Ground-state bootstrap of an anharmonic well in a magnetic field

A spinless particle of unit mass and charge moves in ℝ², with ħ = 1, in a uniform field B = 2 across the plane. H = ½(p − A)² + V, with A = ½B(−y, x) and
  V = 0.5(x² + y²) + (x² + y²)² + 3x²y² + 0.5(x² + y²)³.
Bound the ground energy E₀ on both sides.

Bounds, including those on trial energies, are rounded outwards (lower ones down, upper ones up). Widths and growth factors come from the printed numbers, and keep two significant digits.

Expanded,
  H = 0.5p_x² + 0.5p_y² − xp_y + yp_x + 0.5x⁶ + 1.5x⁴y² + 1.5x²y⁴ + 0.5y⁶ + x⁴ + 5x²y² + y⁴ + x² + y².
Means are averaged over the symmetries (x, y) → (−x, −y); y → −y with complex conjugation; (x, y) → (y, −x). The equations of motion are
  i[H, x] = p_x + y
  i[H, y] = p_y − x
  i[H, p_x] = p_y − 3x⁵ − 6x³y² − 3xy⁴ − 4x³ − 10xy² − 2x
  i[H, p_y] = −p_x − 3x⁴y − 6x²y³ − 3y⁵ − 10x²y − 4y³ − 2y
and stationarity gives
  O = xp_x: ⟨p_x²⟩ + ⟨xp_y⟩ + ⟨yp_x⟩ − 3⟨x⁶⟩ − 6⟨x⁴y²⟩ − 3⟨x²y⁴⟩ − 4⟨x⁴⟩ − 10⟨x²y²⟩ − 2⟨x²⟩ = 0
  O = yp_y: ⟨p_y²⟩ − ⟨xp_y⟩ − ⟨yp_x⟩ − 3⟨x⁴y²⟩ − 6⟨x²y⁴⟩ − 3⟨y⁶⟩ − 10⟨x²y²⟩ − 4⟨y⁴⟩ − 2⟨y²⟩ = 0
No operator lowers the ground energy, so ⟨O†[H, O]⟩ ≥ 0:
  O = x − iy: −⟨xp_y⟩ + ⟨yp_x⟩ + ⟨x²⟩ + ⟨y²⟩ + 1 ≥ 0
  O = p_x + ip_y: −⟨p_x²⟩ − ⟨p_y²⟩ + 3⟨x⁵p_y⟩ − 3⟨x⁴yp_x⟩ + 6⟨x³y²p_y⟩ − 6⟨x²y³p_x⟩ + 3⟨xy⁴p_y⟩ − 3⟨y⁵p_x⟩ + 4⟨x³p_y⟩ − 10⟨x²yp_x⟩ + 10⟨xy²p_y⟩ − 4⟨y³p_x⟩ + 2⟨xp_y⟩ − 2⟨yp_x⟩ + 9⟨x⁴⟩ + 18⟨x²y²⟩ + 9⟨y⁴⟩ + 11⟨x²⟩ + 11⟨y²⟩ + 2 ≥ 0
  O = p_x − ip_y: ⟨p_x²⟩ + ⟨p_y²⟩ − 3⟨x⁵p_y⟩ + 3⟨x⁴yp_x⟩ − 6⟨x³y²p_y⟩ + 6⟨x²y³p_x⟩ − 3⟨xy⁴p_y⟩ + 3⟨y⁵p_x⟩ − 4⟨x³p_y⟩ + 10⟨x²yp_x⟩ − 10⟨xy²p_y⟩ + 4⟨y³p_x⟩ − 2⟨xp_y⟩ + 2⟨yp_x⟩ + 9⟨x⁴⟩ + 18⟨x²y²⟩ + 9⟨y⁴⟩ + 11⟨x²⟩ + 11⟨y²⟩ + 2 ≥ 0
  O = p_x − ix: −⟨p_x²⟩ + ⟨xp_y⟩ − ⟨yp_x⟩ − 3⟨x⁶⟩ − 6⟨x⁴y²⟩ − 3⟨x²y⁴⟩ + 3.5⟨x⁴⟩ − ⟨x²y²⟩ + 1.5⟨y⁴⟩ + 4⟨x²⟩ + 5⟨y²⟩ + 1.5 ≥ 0
  O = p_y − iy: −⟨p_y²⟩ + ⟨xp_y⟩ − ⟨yp_x⟩ − 3⟨x⁴y²⟩ − 6⟨x²y⁴⟩ − 3⟨y⁶⟩ + 1.5⟨x⁴⟩ − ⟨x²y²⟩ + 3.5⟨y⁴⟩ + 5⟨x²⟩ + 4⟨y²⟩ + 1.5 ≥ 0
Products of x and p are Weyl-ordered.

The lowest Landau level and V ≥ 0 give E₀ ≥ 1. With mixed moments, H equals 2.18 + v†Gv, where the positive pivots of G's Gaussian elimination show that it is a sum of squares:
  v = (p_y, ip_x, iy³, xy², ix²y, x³, iy, x), G = [0.5, −0.182, −0.306, 0, −0.579, 0, −1.09, −0.5; −0.182, 0.5, 0, 0.579, 0, 0.306, 0.5, 1.09; −0.306, 0, 0.5, −0.149, 0.337, −0.079, 0.5, 0.072; 0, 0.579, −0.149, 0.826, −0.281, 0.337, 0.136, 1.25; −0.579, 0, 0.337, −0.281, 0.826, −0.149, 1.25, 0.136; 0, 0.306, −0.079, 0.337, −0.149, 0.5, 0.072, 0.5; −1.09, 0.5, 0.5, 0.136, 1.25, 0.072, 2.497, 1.31; −0.5, 1.09, 0.072, 1.25, 0.136, 0.5, 1.31, 2.497], pivots ≈ 0.50, 0.43, 0.28, 0.053, 0.035, 0.19, 0.026, 0.026
So E₀ ≥ 2.18.

By themselves, squares O†O with O above weight 3 add nothing, since their leading terms can't cancel. They count in the rows that impose both ⟨O†O⟩ ≥ 0 and ⟨O†[H, O]⟩ ≥ 0. The weights are 1 for x and y and 3 for each momentum. The table has the least and greatest ⟨H⟩ that the constraints allow, for all O up to a weight, from exactly checked semidefinite duals. The width between them is relative to E₀ − min V ≈ 2.21.

constraints | free moments | lower | upper | width | seconds
squares only | 9 | 2.191 | none | — | 0.01
both, weight 3 | 11 | 2.191 | 2.64 | 0.20 | 0.03
both, weight 4 | 18 | 2.2056 | 2.2140 | 0.0038 | 0.06
both, weight 5 | 28 | 2.21106 | 2.21137 | 1.4×10⁻⁴ | 0.1
both, weight 6 | 37 | 2.2112493 | 2.2112553 | 2.7×10⁻⁶ | 0.4
both, weight 7 | 52 | 2.21125249 | 2.21125250 | 4.5×10⁻⁹ | 1

A trial state with 46 oscillator states a mode gives E₀ ≤ 2.21125250. With constraints left out at weight 4, each bound's distance from the opposite end of the best interval, [2.21125249, 2.21125250], grows by the factor in brackets:

restriction | lower | upper
momenta appear in no product | 2.191 (×3.6) | 2.52 (×110)
no O above weight 3 mixes variables | 2.191 (×3.6) | 2.42 (×76)
⟨O†[H, O]⟩ ≥ 0 only to weight 3, stationarity kept | 2.194 (×3.1) | 2.2141 (×1.0)
⟨O†O⟩ only to weight 3 | 2.191 (×3.6) | 2.64 (×160)

With ⟨H⟩ at most the trial state's energy, the constraints bound other means, beside uncertified values.

mean of | certified at weight 4 | an optimum with squares only
L = xp_y − yp_x | [−0.0029, 0.0040] | 0.0079
x² + y² | [0.3605, 0.3672] | 0.37
(x² + y²)² | [0.245, 0.261] | 0.26

The trial states (x + iy)ᵐ exp(−(x² + y²)/4v) have energies
  m = 0: 0.25/v + 2v + 11v² + 24v³ ≤ 2.246 at v = 0.18
  m = 1: 0.5/v − 1 + 4v + 33v² + 96v³ ≤ 4.000 at v = 0.15
At B = 0, weight 4 and a trial state put the ground energy in [2.0163, 2.0241], so the diamagnetic shift is in [0.18715, 0.19496]. In other fields, at weight 4:

B | E₀ | ⟨xp_y − yp_x⟩
1 | [2.0647, 2.0741] | [−0.0035, 0.0038]
3 | [2.4286, 2.4370] | [−0.0023, 0.0049]
4 | [2.7201, 2.7287] | [−0.0017, 0.0068]